Bound states of a waveguide dead end with one lead

· · A · · ·
· B C D · ↑
· · · E F G
· H I J · K
L M · · · ·

A to M are unit squares. The arrow continues its row or column to infinity. With hard walls, bound the eigenvalues λₙ of −∇² below the continuum.

Bounds are rounded outwards (lower ones down, upper ones up). Gaps and binding energies come from the printed numbers.

The lead is 1 wide, so the continuum's edge is π² = 9.869604. Cutting off the lead and separating these pieces, with Neumann conditions on all sides that aren't entirely wall, can only lower any level that lies below the edge:

piece | size | hard on | levels/π²
AC, HM | 1×2 | bottom, top | 0 + (1/2)² = 1/4; too high: 0 + 1 = 1
B, L | 1×1 | left, bottom, top | too high: (1/2)² + 1 = 5/4
DEJ | 1×3 | bottom, top | 0 + (1/3)² = 1/9; 0 + (2/3)² = 4/9; too high: 0 + 1 = 1
F, I | 1×1 | bottom, top | too high: 0 + 1 = 1
G | 1×1 | right | (1/2)² + 0 = 1/4; too high: (1/2)² + 1 = 5/4
K | 1×1 | left, right, bottom | too high: 1 + (1/2)² = 5/4

With five values below 1, at most five levels lie there. Hard walls around BCD give 10/9, too high to show binding.

Cut each lead off. A hard wall at the cut raises the levels. A Robin wall with the coefficient κ = √(t − ε), where t is that lead's threshold, can only lower any level that lies below the energy ε. With ε at the edge, finite elements (Lehmann–Goerisch from below, Ritz from above) bracket the count:

lead kept, in widths | Robin levels ≥ | hard levels ≤ | count | time
0 | 6.896, 7.401, 8.244, 8.645, 10.47 | 7.200, 8.183, 8.619, 9.605, 10.53 | 4 | 0.4 s
1/2 | 7.145, 7.833, 8.286, 8.653, 10.47 | 7.172, 8.086, 8.463, 8.709, 10.49 | 4 | 0.5 s
3/2 | 7.159, 7.962, 8.330, 8.662, 10.46 | 7.162, 7.981, 8.346, 8.668, 10.49 | 4 | 0.5 s

Putting ε at each level gives the lower bounds below, and trial tails that decay at the rate κ give the upper ones. Binding is the edge minus the upper bound.

n | κ | lower | upper | binding/edge | gap/binding
1 | 1.645 | 7.16016 | 7.16069 | 27.4% | 0.020%
2 | 1.377 | 7.97160 | 7.97175 | 19.2% | 0.0079%
3 | 1.237 | 8.33778 | 8.33796 | 15.5% | 0.012%
4 | 1.097 | 8.66486 | 8.66508 | 12.2% | 0.018%

So exactly four levels lie below the edge. The maps give the trial probabilities in percent (uncertified), with the sign of ψ, or ± where both signs matter.

n = 1, with 1% in the lead:
 ·  ·  3  ·  ·  ·
 ·  1 16 18  ·  ·
 ·  ·  · 36 10  4
 · <1  1  9  ·  1
<1 <1  ·  ·  ·  ·

n = 2, with 7% in the lead:
  ·   ·  −5   ·   ·   ·
  ·  −3 −25  −6   ·   ·
  ·   ·   ·  ±1 +11 +36
  ·  <1  <1  +1   ·  +5
 <1  <1   ·   ·   ·   ·

n = 3, with 4% in the lead:
  ·   ·  +4   ·   ·   ·
  ·  +2 +16  ±1   ·   ·
  ·   ·   · −11  ±3 +19
  ·  −9  −8 −12   ·  +3
 −1  −7   ·   ·   ·   ·

n = 4, with 1% in the lead:
  ·   ·  +1   ·   ·   ·
  ·  +1  +6  ±1   ·   ·
  ·   ·   ·  −8  ±1  +4
  · +31  +7  −1   ·  +1
 +6 +31   ·   ·   ·   ·